Two protons and three neutrons in the 0h11/2 shell with a delta force: bounds on the lowest I = 41/2, T = 1/2 level

Two protons and three neutrons occupy one j = 11/2 orbit, a finite basis of 24 states. In MeV,
H = −2 n₀ − 0.51 n₁ − 0.49 n₂ − 0.21 n₃ − 0.26 n₄ − 0.16 n₅ − 0.16 n₆ − 0.15 n₇ − 0.11 n₈ − 0.18 n₉ − 0.06 n₁₀ − 0.33 n₁₁,
where n_J counts the pairs of angular momentum J = 0, …, 11 (isospin 1 for even J, 0 for odd). The pair energies are those of an attractive contact force whose spin-triplet strength is 0.5 times its singlet strength, scaled and rounded. Bound E, the lowest of the three levels with total spin I = 41/2 and isospin T = 1/2.

Bounds are rounded outwards (lower ones down, upper ones up), and the certificate's collected terms down. Gaps and percentages come from the printed numbers.

⟨H⟩ depends only on the mean n_J ≥ 0, so minimizing it under any conditions that every state obeys bounds E from below. There are 5·4/2 = 10 pairs, so E ≥ 10·(−2) = −20. Written as a sum over pairs, T² fixes Y = n₀ + n₂ + n₄ + n₆ + n₈ + n₁₀ at T(T + 1)/2 + 3·5·3/8 = 6. Likewise I² fixes X = 2 n₁ + 6 n₂ + 12 n₃ + 20 n₄ + 30 n₅ + 42 n₆ + 56 n₇ + 72 n₈ + 90 n₉ + 110 n₁₀ + 132 n₁₁ at I(I + 1) + 5·3·j(j + 1) = 1763/4 + 2145/4 = 977. These sum rules give −5.41, at n₀ ≈ 1.918, n₁₀ ≈ 4.082 and n₁₁ = 4.

The square of the rank-k multipole operator (k = 2, …, 11) can't be negative. Recoupled into pairs, it is G_k = 5 + 2 Σ R_k(J) n_J ≥ 0, with R_k(J) = −12(−1)^J{11/2 11/2 J; 11/2 11/2 k} (a 6j symbol). The isovector one (k ≥ 1) is G′_k = 15 + 2 (Σ_(J even) − 3 Σ_(J odd)) R_k(J) n_J ≥ 0. The SO(5) quasi-spin Casimir gives n₀ = [(5 − v)(25 − v)/4 + t(t + 1) − 3/4]/12 at seniority v and reduced isospin t. State counting allows (v, t) = (5, 1/2), so n₀ = 0.

Of these 22 inequalities the minimum violates four. Each step imposes the violated one that raises the bound most. Bounds come from the unrounded minima.
1. Imposing n₀ ≤ 0 gives E ≥ −2.56, at n₂ ≈ 2.029, n₁₀ ≈ 3.971 and n₁₁ = 4. In its place, G′₁ (which was −4.7) would give −4.72, G₅ (which was −0.95) would give −5.00 and G′₃ (which was −1.0) would give −5.22.
2. G′₁ = 15 − (286 n₀ − 834 n₁ + 262 n₂ − 714 n₃ + 206 n₄ − 498 n₅ + 118 n₆ − 186 n₇ − 2 n₈ + 222 n₉ − 154 n₁₀ + 726 n₁₁)/143 is −4.75 there. Imposing G′₁ ≥ 0 gives E ≥ −2.44, at n₁ ≈ 0.326, n₂ ≈ 1.62, n₁₀ ≈ 4.38 and n₁₁ ≈ 3.67.
Now all 22 hold. For a certificate, subtract the conditions with rounded multipliers, collect terms, and give all 10 pairs the lowest coefficient:
H ≥ H − 1.49 (−n₀) − 0.0246 G′₁ − 0.195 (Y − 6) − 0.00345 (X − 977)
≥ 4.1716 − 0.6558 n₀ − 0.6604 n₁ − 0.6607 n₂ − 0.3743 n₃ − 0.4886 n₄ − 0.3492 n₅ − 0.4797 n₆ − 0.3752 n₇ − 0.5538 n₈ − 0.4524 n₉ − 0.6610 n₁₀ − 0.6606 n₁₁
≥ 4.1716 − 10·0.6610 ≥ −2.44.
Leaving out one group at a time, the linear program falls to −4.56 without seniority and to −2.56 without the G′_k, and can spare the even-rank G_k or the odd-rank G_k.

Trial states in this sector bound E from above. One of greatest G₂, with n_J ≈ 0, 0, 0, 0, 0, 0.58, 0.94, 0.13, 1.12, 0.86, 3.94, 2.44, gives E ≤ −1.57. The best I = 41/2, T = 1/2 vector in 9 determinants (20 ms), with n_J ≈ 0, 0, 0, 0, 0, 0.08, 0.83, 0.31, 2.06, 1.06, 3.11, 2.54, gives E ≤ −1.63. The best vector's excess of 0.81 MeV over −2.44 comes from the certificate's terms (multiplier times value in the unrounded state), led by 0.2086·1.06 for n₉ (27%), 0.1072·2.06 for n₈ (27%), 0.1813·0.826 for n₆ (18%), 0.0246·3.81 for G′₁ (12%) and 0.2858·0.314 for n₇ (11%). The other 5% is rounding and smaller terms.

For O of the form a†a†a† (T1) or a†a†a (T2), the three-body terms of O†O + OO† ≥ 0 cancel, which leaves 61 matrix conditions on the n_J, of size ≤ 12. Step 2 violates nine, above all T2 at rank 7/2 and isospin 1/2. That one implies 8 n₀ + 17 n₁ + 18 n₂ + 20 n₃ + 31 n₄ + 11 n₅ + 22 n₆ + 8 n₇ + 26 n₈ + 108 n₉ − 9 n₁₀ − 14 n₁₁ ≥ 0, where step 2 has −56, and this cut alone gives −2.34. With all 61, a minimum (uncertified) has n_J ≈ 0, 0.30, 1.34, 0.00, 0.00, 0.00, 0.00, 0.00, 0.30, 0.52, 4.36, 3.19.
conditions | E ≥ | gap | time
sum rules | −5.41 | 195% | <1 ms
linear program | −2.44 | 42% | 3 ms
+ T1 | −2.44 | 42% | 40 ms
+ T2 | −2.25 | 32% | 0.1 s
Gaps to the upper bound are shares of the 1.94 MeV spread of the pair energies. So −2.25 ≤ E ≤ −1.63 MeV, with the lower bound from the T2 row, whose own certificate isn't printed.

Adding ⟨H⟩ ≤ −1.63 and extremizing each n_J encloses its mean in the true lowest state.
J | linear program | + T1, T2
0 | 0.00 to 0.00 | 0.00 to 0.00
1 | 0.00 to 1.25 | 0.00 to 0.82
2 | 0.00 to 1.63 | 0.00 to 1.45
3 | 0.00 to 1.50 | 0.00 to 1.04
4 | 0.00 to 1.88 | 0.00 to 1.60
5 | 0.00 to 1.53 | 0.00 to 1.12
6 | 0.00 to 2.48 | 0.00 to 2.29
7 | 0.00 to 1.87 | 0.00 to 1.33
8 | 0.00 to 4.44 | 0.00 to 3.94
9 | 0.00 to 2.50 | 0.00 to 2.10
10 | 1.56 to 6.00 | 2.06 to 5.01
11 | 1.50 to 3.68 | 1.82 to 3.20
An average state of this isospin has n₁₁ = 46/39, so the lowest one has at least 1.5 times as many J = 11 pairs.